Lowest subband of a wire with a stepped section with 200 meV barriers

In this cross-section the outer rectangles reach to infinity. The inner columns are 4, 8 and 3 nm wide, and the inner rows, from the top, 5, 4 and 8 nm high.

  1    2    3    4    5
  6   [7]  [8]   9   10
 11  [12] [13] [14]  15
 16   17  [18] [19]  20
 21   22   23   24   25

Brackets mark the well material, with V = 0 and effective mass m = 0.2. Elsewhere V = 200 meV and m = 0.22. Bound the lowest level E of −∇·c∇ + V in the plane, where c = (38.1/m) meV·nm². Then bound the probabilities of some well-occupied rectangles.

Bounds, including those on probabilities, are rounded outwards (lower ones down, upper ones up). Gaps and the probabilities' ranges come from the printed bounds.

In meV and nm, c = 190.5 in the well and 173.2 outside. Motion along any one column or row costs at least that line's one-dimensional lowest level ε.

line | well widths | ε ≥
column 1, 6, 11, 16, 21 | no well | 200
column 2, 7, 12, 17, 22 | 9 nm | 15.3
column 3, 8, 13, 18, 23 | 17 nm | 5.1
column 4, 9, 14, 19, 24 | 12 nm | 9.5
column 5, 10, 15, 20, 25 | no well | 200
row 1, 2, 3, 4, 5 | no well | 200
row 6, 7, 8, 9, 10 | 12 nm | 9.5
row 11, 12, 13, 14, 15 | 15 nm | 6.4
row 16, 17, 18, 19, 20 | 11 nm | 11
row 21, 22, 23, 24, 25 | no well | 200

With ε as the potential along the other axis, and the smaller c throughout, the adiabatic bound is E ≥ 12.5 by columns and 13.6 by rows. Hard walls around an 11×12 nm rectangle give E ≤ 190.5×265π²/17424 ≤ 28.6, already a bound state.

Hersch's method gives each shared border its own number p, and adds p∫ψ² over that border to the energy on one side and −p∫ψ² on the other, which changes nothing in total. Each rectangle then separates into intervals with these Robin coefficients at their ends (c∂ψ/∂n + pψ = 0), and E is at least the lowest rectangle's level. The table gives each interval's two coefficients and its ground state, with rounded constants and coordinates measured within the rectangle, and adds up the exact levels, each rounded down.

rectangle | x ends: ground state | y ends: ground state | level ≥
1 | (open, −126): exp(0.728x) | (−127, open): exp(−0.733y) | 200 − 91.7 − 93.2 = 15.1
2 | (126, −23): sin(0.169x + 0.23) | (−181, open): exp(−1.05y) | 200 + 4.9 − 189.2 = 15.7
3 | (23, 167): sin(0.232(8−x) + 0.24) | (−183, open): exp(−1.06y) | 200 + 9.3 − 193.4 = 15.9
4 | (−167, 164): cosh(0.964(3−x) + 2.4) | (−64, open): exp(−0.370y) | 200 − 161.1 − 23.7 = 15.2
5 | (−164, open): exp(−0.947x) | (−70, open): exp(−0.404y) | 200 − 155.4 − 28.3 = 16.3
6 | (open, −183): exp(1.06x) | (−6, 127): sin(0.224(5−y) + 0.30) | 200 − 193.4 + 8.7 = 15.3
7 | (183, −28): sin(0.171x + 0.18) | (−9, 181): sin(0.226(5−y) + 0.23) | 5.5 + 9.7 = 15.2
8 | (28, 138): sin(0.229(8−x) + 0.31) | (−21, 183): sin(0.161(5−y) + 0.17) | 10.0 + 4.9 = 14.9
9 | (−138, 110): cosh(0.798(3−x) + 1.1) | (−113, 64): cosh(0.653(5−y) + 0.64) | 200 − 110.4 − 73.9 = 15.7
10 | (−110, open): exp(−0.635x) | (−141, 70): cosh(0.814(5−y) + 0.54) | 200 − 69.9 − 114.9 = 15.2
11 | (open, −188): exp(1.09x) | (161, 6): sin(0.333y + 0.34) | 200 − 204.1 + 19.1 = 15.0
12 | (188, −41): sinh(0.0983x + 0.10) | (98, 9): sin(0.300y + 0.53) | −1.9 + 17.1 = 15.2
13 | (41, 46): cos(0.208x − 0.80) | (8, 21): cos(0.188y − 0.22) | 8.2 + 6.7 = 14.9
14 | (−46, 185): sin(0.0710(3−x) + 0.073) | (−3, 113): sin(0.271(4−y) + 0.43) | 0.9 + 13.9 = 14.8
15 | (−185, open): exp(−1.07x) | (−5, 141): sin(0.284(4−y) + 0.34) | 200 − 197.7 + 13.9 = 16.2
16 | (open, −78): exp(0.450x) | (2, −161): cosh(0.930y + 0.012) | 200 − 35.2 − 149.7 = 15.1
17 | (78, −149): cosh(0.861x + 0.58) | (21, −98): cosh(0.566y + 0.22) | 200 − 128.4 − 55.5 = 16.1
18 | (149, 35): sin(0.241x + 0.30) | (183, −8): sin(0.142y + 0.15) | 11.0 + 3.8 = 14.8
19 | (−35, 181): sin(0.213(3−x) + 0.22) | (182, 3): sin(0.183y + 0.19) | 8.6 + 6.4 = 15.0
20 | (−181, open): exp(−1.05x) | (130, 5): sin(0.185y + 0.24) | 200 − 189.2 + 5.9 = 16.7
21 | (open, −179): exp(1.03x) | (open, −2): exp(0.0115y) | 200 − 185.1 − 0.1 = 14.8
22 | (179, −177): sinh(1.02x + 2.6) | (open, −21): exp(0.121y) | 200 − 181.0 − 2.6 = 16.4
23 | (177, 27): sin(0.240x + 0.23) | (open, −183): exp(1.06y) | 200 + 9.9 − 193.4 = 16.5
24 | (−27, 123): sin(0.217(3−x) + 0.30) | (open, −182): exp(1.05y) | 200 + 8.1 − 191.3 = 16.8
25 | (−123, open): exp(−0.710x) | (open, −130): exp(0.751y) | 200 − 87.4 − 97.6 = 15.0

Hence E ≥ 14.8, set by rectangles 14, 18 and 21. Subdividing tightens this. Each row below uses the optimal p on its grid for the lower bound, and Rayleigh–Ritz with piecewise biquadratic functions for the upper one. Those end in exponential tails.

parts per inner side | per open side | numbers p | lower | upper | gap/upper | time
1 | 1 | 40 | 14.96 | 15.68 | 4.6% | 10 ms
2 | 2 | 180 | 15.26 | 15.55 | 1.9% | 30 ms
4 | 4 | 760 | 15.419 | 15.501 | 0.53% | 0.1 s
8 | 8 | 3120 | 15.472 | 15.493 | 0.14% | 0.7 s
16 | 17 | 13284 | 15.4868 | 15.4921 | 0.034% | 4.2 s

Against 15.4921, the adiabatic 13.6 is 12% too low, Hersch's 14.8 is 4.5% too low, and the hard-wall value is 1.85 times as high.

Add a potential ±v where the ground state has probability P. As a trial state it gives E(±v) ≤ E ± vP, so with E ≤ 15.4921, Hersch's lower bounds on E(+v) and E(−v) confine P.

place | v | E(+v) ≥ | E(−v) ≥ | proved range of P | best trial state
18 | 1 | 15.8087 | 15.1170 | 31.6% to 37.6% | 34.6%
13 | 2 | 16.1387 | 14.7761 | 32.3% to 35.8% | 34.1%
8 | 2 | 15.7634 | 15.1488 | 13.5% to 17.2% | 15.3%
19 | 2 | 15.5742 | 15.3627 | 4.1% to 6.5% | 5.3%
the barrier | 5 | 15.5309 | 15.4111 | 0.7% to 1.7% | 1.2%